The equation of state of the two-orbital Kanamori model on the sawtooth chain

Spin-½ electrons move on an infinite one-dimensional lattice with sites A and B in each cell. Each site i also has a second orbital, labelled i′. Each cell's bonds, with the far end's cell offset in brackets, are of two types:
  α (base): A–A(1), with t = 1, t′ = 0.5
  β (teeth): A–B, B–A(1), with t = 0.7, t′ = 0.35
Coordination numbers are 4 for A, and 2 for B.

  H = Σ_bonds [−t T_ij − t′ T_i′j′] + Σ_sites [U d_i + U₂ d_i′ + U′ n_i n_i′ − J_H(2 S_i·S_i′ + (1/2) n_i n_i′ − P_ii′)],

with T_ij = Σ_σ (c†_iσ c_jσ + h.c.), n_i = n_i↑ + n_i↓, d_i = n_i↑ n_i↓, S_i the spin at i and P_ij = c†_i↑ c†_i↓ c_j↓ c_j↑ + h.c. Here U = 2, U₂ = 2, U′ = 1 and J_H = 0.5. Let e(n) be the ground-state energy per site at n electrons per site. What do bounds on it prove about the chemical potential, the charge gap at n = 2 and phase separation?

Bounds are rounded outwards (lower ones down, upper ones up), and the lines' intercepts down; a tiny safety margin can shift even round values. Percentages come from the printed numbers.

Lower bounds come from Anderson's argument. In a symmetry-averaged state equivalent terms have equal means, so one cell of H − μ Σ (n_i + n_i′) has the same mean as any cluster operator h with the same total coefficient for each type of term. That mean is at least the lowest level of h over all particle numbers, or the sum of these if several clusters share h. The coefficients are optimized on the sites A0 A1 (I) and A0 B0 (II), and then on A0 B0 A1, in 0.4 s a point. Sites are named by position, so B1 is site B of cell 1. Upper bounds are from matrix-product states of bond dimension up to 56. The gap between the two is given relative to the energy that the upper bound gains over uncorrelated sites, filled at random so as to minimize just the on-site terms.

At n = 2, with sites numbered from 1 as listed, the coefficients on two sites, at μ = 2.14, round to
  h on I = −T_12 − 0.5 T_1′2′ + 0.42(P_11′ + P_22′)/2 − 0.83(S_1·S_1′ + S_2·S_2′)/2 + 1.67(d_1 + d_2)/2 + 1.67(d_1′ + d_2′)/2 + 0.62(n_1 n_1′ + n_2 n_2′)/2 − 1.46(n_1 + n_2)/2 − 1.46(n_1′ + n_2′)/2.
  h on II = −1.4 T_12 − 0.7 T_1′2′ + 0.08 P_11′ + 0.5 P_22′ − 0.17 S_1·S_1′ − S_2·S_2′ + 0.33 d_1 + 0.33 d_1′ + 2 d_2 + 2 d_2′ + 0.13 n_1 n_1′ + 0.75 n_2 n_2′ − 0.68 n_1 − 0.68 n_1′ − 2.14 n_2 − 2.14 n_2′.
With 0, 1, 2, … electrons the lowest levels are about 0.00, −1.73, −3.10, −4.03, −4.628, −4.03, −3.11, −1.75, −0.02 on I; 0.00, −2.99, −5.17, −6.93, −8.022, −7.70, −6.72, −5.31, −3.10 on II. The proved minima give e ≥ [−4.6278 − 8.0225 + 2.14 × 4]/2 ≥ −2.046.

The table's other lower bounds, including all those on 3 sites, come from separate certificates that are not shown. Unless stated otherwise, what follows uses the better lower bound in each row. Each certificate holds at every density, as a line of slope μ below e(n).
n | lower bound, 2 sites | lower bound, 3 sites | upper bound | uncorrelated sites | gap | the better bound's line
1/4 | −0.681 | −0.681 | −0.603 | 0 | 13% | −0.001 − 2.72n
1/2 | −1.248 | −1.226 | −0.930 | 0 | 32% | −0.176 − 2.101n
1 | −1.973 | −1.730 | −1.155 | 0 | 50% | −1.356 − 0.374n
3/2 | −2.207 | −1.558 | −0.942 | 0.250 | 52% | −3.537 + 1.319n
2 | −2.046 | −0.733 | −0.286 | 0.500 | 57% | −4.395 + 1.831n
5/2 | −0.457 | 0.697 | 1.002 | 2.000 | 31% | −7.748 + 3.378n
3 | 1.527 | 2.460 | 2.667 | 3.500 | 25% | −8.742 + 3.734n
13/4 | 2.647 | 3.450 | 3.600 | 4.375 | 19% | −9.625 + 4.023n
7/2 | 4.002 | 4.456 | 4.602 | 5.250 | 23% | −11.896 + 4.672n
Exactly, e(0) = 0 and e(4) = 7.

Since e is convex, its slopes on either side of n lie between those of any chords to a lower and a higher density. The best chords give:
  n = 1/4: μ ≥ (−0.681 − 0)/0.25 ≥ −2.73 and μ ≤ (−0.930 + 0.681)/0.25 ≤ −0.99
  n = 1/2: μ ≥ (−1.226 − 0)/0.5 ≥ −2.46 and μ ≤ (−1.155 + 1.226)/0.5 ≤ 0.15
  n = 1: μ ≥ (−1.730 + 0.603)/0.75 ≥ −1.51 and μ ≤ (−0.286 + 1.730) ≤ 1.45
  n = 3/2: μ ≥ (−1.558 + 0.930) ≥ −0.63 and μ ≤ (−0.286 + 1.558)/0.5 ≤ 2.55
  n = 2: μ ≥ (−0.733 + 1.155) ≥ 0.42 and μ ≤ (2.667 + 0.733) ≤ 3.40
  n = 5/2: μ ≥ (0.697 + 0.286)/0.5 ≥ 1.96 and μ ≤ (3.600 − 0.697)/0.75 ≤ 3.88
  n = 3: μ ≥ (2.460 − 1.002)/0.5 ≥ 2.91 and μ ≤ (4.602 − 2.460)/0.5 ≤ 4.29
  n = 13/4: μ ≥ (3.450 − 1.002)/0.75 ≥ 3.26 and μ ≤ (4.602 − 3.450)/0.25 ≤ 4.61
  n = 7/2: μ ≥ (4.456 − 2.667)/0.5 ≥ 3.57 and μ ≤ (7 − 4.456)/0.5 ≤ 5.09
The charge gap at n = 2, the jump of the slope, is at most 3.40 − 0.42 = 2.98. Chords cannot show that it is positive.

If two densities coexist, e is linear between them. That rules out these pairs, and any that enclose them:
  0 and 1: mixed with weights 3/4 and 1/4, they have energy at least −0.433, but e(1/4) ≤ −0.603;
  1/4 and 3/2: mixed with weights 4/5 and 1/5, they have energy at least −0.857, but e(1/2) ≤ −0.930;
  1/2 and 2: mixed with weights 2/3 and 1/3, they have energy at least −1.062, but e(1) ≤ −1.155;
  1 and 5/2: mixed with weights 1/3 and 2/3, they have energy at least −0.112, but e(2) ≤ −0.286;
  3/2 and 3: mixed with weights 1/3 and 2/3, they have energy at least 1.120, but e(5/2) ≤ 1.002;
  2 and 7/2: mixed with weights 1/3 and 2/3, they have energy at least 2.726, but e(3) ≤ 2.667;
  13/4 and 4: mixed with weights 2/3 and 1/3, they have energy at least 4.633, but e(7/2) ≤ 4.602.

At a given μ the density minimizes e − μn. A line a + sn and a trial value Φ of e − μn then require a + (s − μ)n ≤ Φ.
  At μ = −1 the state with n = 1/2 reaches −0.430, so n ≥ (−0.430 + 0.001)/(−2.72 + 1) ≥ 0.24 and n ≤ (−0.430 + 3.537)/(1.319 + 1) ≤ 1.34.
  At μ = 0 the state with n = 1 reaches −1.155, so n ≥ (−1.155 + 0.176)/(−2.101) ≥ 0.46 and n ≤ (−1.155 + 4.395)/1.831 ≤ 1.77.
  At μ = 1.5 the state with n = 2 reaches −3.286, so n ≥ (−3.286 + 1.356)/(−0.374 − 1.5) ≥ 1.02 and n ≤ (−3.286 + 7.748)/(3.378 − 1.5) ≤ 2.38.
  At μ = 3 the state with n = 5/2 reaches −6.498, so n ≥ (−6.498 + 4.395)/(1.831 − 3) ≥ 1.79 and n ≤ (−6.498 + 9.625)/(4.023 − 3) ≤ 3.06.